Saturation field of competing exchange on a bond-depleted pyrochlore lattice, J = (1, −3, 0.8, 1)

Spins 1/2 sit on an infinite pyrochlore lattice with 1/3 of its bonds removed. Its 3D cell has four sites (A1, A2, B, C), and A2(1,0,0) is A2 shifted by (1,0,0) cells. Each cell's eight bonds form four symmetry classes:
class 1, J₁ = 1: A1–A2, A1–A2(1,0,0) (making chains)
class 2, J₂ = −3: A1–C, A2–C(0,0,1) (making three-site paths)
class 3, J₃ = 0.8: A1–B(0,1,0), A2–B (making three-site paths)
class 4, J₄ = 1: A1–B, A2–B(−1,1,0) (making three-site paths)
H = Σ J Sᵢ·Sⱼ − h Σ Sᶻᵢ counts each bond once, with ħ = 1. Bound h*, the least h at which the fully polarized state is a ground state.

Bounds are rounded outwards (lower ones down, upper ones up). Gaps come from the printed bounds.

Let p₁, p₂, p₃, p₄ average the singlet projector Π = 1/4 − S·S by class, and n average ν = 1/2 − Sᶻ. A cell's energy exceeds the polarized state's by −2p₁ + 6p₂ − 1.6 p₃ − 2p₄ + 4hn. Since 0 ≤ Πᵢⱼ ≤ νᵢ + νⱼ, and the antiferromagnetic couplings sum to 3.8 at A1, 3.6 at B and 0 at C, h* ≤ 3.8.

Give a magnon, or one flipped spin, the amplitudes u = −2, −2, 5, −1 on A1, A2, B, C in every cell. A bond's Π is then (Δu)²/2, and by class Σ(Δu)² is 0, 2 × 1² = 2, 2 × 7² = 98 and 2 × 7² = 98. So h* ≥ (−3 × 2 + 0.8 × 98 + 98)/(2 × 34) = 213/85 > 2.505.

This optimized state lies below the polarized one for h under its entry, by interval arithmetic.
state | h* ≥
one magnon, with Bloch phases (0°, 0°, 0°) per cell | 2.507
A search for compact bound states of two, three or four magnons found none that beats one magnon.

Spread the coefficients of −2p₁ + 6p₂ − 1.6 p₃ − 2p₄ + 4hn over a cluster to make an operator W, perhaps with added terms whose weights cancel over equivalent places. If W ≥ 0, then summing its symmetry copies shows that no state lies below the polarized one, so h* ≤ h. Here is one of 12 clusters tried with tuned weights, the best trade-off of bound and simplicity in its size range:
I, a class-1 bond with four of its seven neighbours: A1, A2, B, C(0,0,1), B(−1,1,0), B(0,1,0)
The table has the best h at which a search by Newton's method certified each, to 0.001, with the number of free weights in brackets.
cluster | sites | equal weights | tuned weights | added pair terms | added three-site terms | gap relative to 2.507 | seconds
I | 6 | 3.326 | 2.508 (5) | 2.508 (11) | 2.508 (15) | 0.040% | 0.5

At h = 2.51, number the sites of I from 1 to 6 and share out these weights evenly:
Π, class 1, total −2: −2 over 1–2
Π, class 2, total 6: 6 over 2–4
Π, class 3, total −1.6: −0.05 over 1–6; −1.55 over 2–3
Π, class 4, total −2: −1.63 over 1–3; −0.37 over 2–5
ν, A sites, total 5.02: 2.98 over 1; 2.04 over 2
ν, B sites, total 2.51: 2.21 over 3; 0.26 over 5; 0.04 over 6
ν, C sites, total 2.51: 2.51 over 4
With 1 to 6 flipped spins, W's lowest levels are 0.00058, 0.015, 0.12, 2.2, 4.7, 10. Interval Cholesky factorization proves W ≥ 0.00057 outside the polarized state, where it vanishes, so h* ≤ 2.51. The table's 2.508 comes from a separate certificate at that h, with the weights tuned to seven decimals.

The best upper bound is the table's entry for I with tuned weights, whose certificate isn't printed. So 2.507 ≤ h* ≤ 2.508. The two sides are only 0.001 apart.